Inner projections for two anyons with statistics parameter 1/5 in a trap, with inverse-quartic repulsion

Two anyons in a plane gain the phase exp(iπα), α = 1/5, on exchange, and their wavefunction vanishes at contact. They have H = ½(p₁² + p₂² + r₁² + r₂²) + V in oscillator units, with V = 50/r⁴ at distance r. E is the lowest level with relative angular momentum −2 + α and an unexcited centre of mass.

Bounds are rounded outwards (lower ones down, upper ones up). Gaps come from the printed numbers.

Write the state as f(r) times the free r^(9/5) exp(−r²/4). On f, H = 19/5 + K + V, and means ⟨…⟩ have the weight r^(23/5) exp(−r²/2). Here Krᵏ = k rᵏ − k(k + 18/5) rᵏ⁻², so Kr = −(23/5)/r + r and Kr² = −56/5 + 2r². Its levels are 0, 2, 4, … ⟨Krᵏ⟩ = 0 and ⟨r⟩ = μ = √2 Γ(33/10)/Γ(14/5) ≈ 2.263629 give ⟨r⁻¹⟩ = (5/23)μ, ⟨r²⟩ = 28/5, ⟨r³⟩ = (33/5)μ, ⟨r⁴⟩ = 1064/25, ⟨r⁵⟩ = (1419/25)μ, ⟨r⁶⟩ = 51072/125, ⟨r⁷⟩ = (75207/125)μ and ⟨r⁸⟩ = 2962176/625.

Schwarz's inequality gives V ≥ |g⟩⟨g|/⟨g²/V⟩ for any g. Choosing g = (K − ε)f makes this weaker repulsion solvable: it lifts as many of K's levels above ε as the quadratic form G = ⟨fg⟩ + ⟨g²/V⟩ has negative directions. Try f = 1, with Kf = 0 and 1/V = r⁴/50:
⟨r⁴f²⟩ = ⟨r⁴⟩ = 1064/25.
So G = (532/625)ε² − ε, negative from 0 to 1.175. Hence E − 19/5 ≥ 1.174.

At ε = 1.559, one level must be lifted:
f = 1 − 0.26r − 0.55r²
g = 1.196/r + 4.601 + 0.14534r − 0.24255r²
⟨fg⟩ ≈ ⟨1.196/r + 4.29004 − 1.70872r − 2.8108884r² − 0.016874r³ + 0.1334025r⁴⟩ ≈ −9.30479
⟨g²/V⟩ ≈ ⟨0.02860832r² + 0.22011184r³ + 0.43033709r⁴ + 0.015144782r⁵ − 0.044216428r⁶ − 0.0014100887r⁷ + 0.0011766101r⁸⟩ ≈ 9.29998.
G ≈ −0.00481 < 0, so E − 19/5 ≥ 1.559. Bazley's projection on 1, 2, 4, 8 and 16 of K's eigenfunctions gives 1.174, 1.558, 1.5668, 1.5727 and 1.574665.

Building f from the first n of 1, r, r², …, with Rayleigh–Ritz in the same, encloses E − 19/5. Gaps are relative to V's shift of this level, about 1.57.
n | lower | upper | gap | time
2 | 1.45 | 2.02 | 36% | 9 ms
3 | 1.559 | 1.581 | 1.4% | 10 ms
4 | 1.5729 | 1.5791 | 0.39% | 10 ms
6 | 1.57426 | 1.57514 | 0.056% | 20 ms
8 | 1.57462 | 1.57479 | 0.011% | 30 ms
12 | 1.5746888 | 1.5746961 | 0.00046% | 60 ms
16 | 1.57469358 | 1.57469397 | 2.5×10⁻⁵% | 0.11 s
24 | 1.5746937560 | 1.5746937618 | 3.7×10⁻⁷% | 0.25 s
So 5.3746937560 ≤ E ≤ 5.3746937618.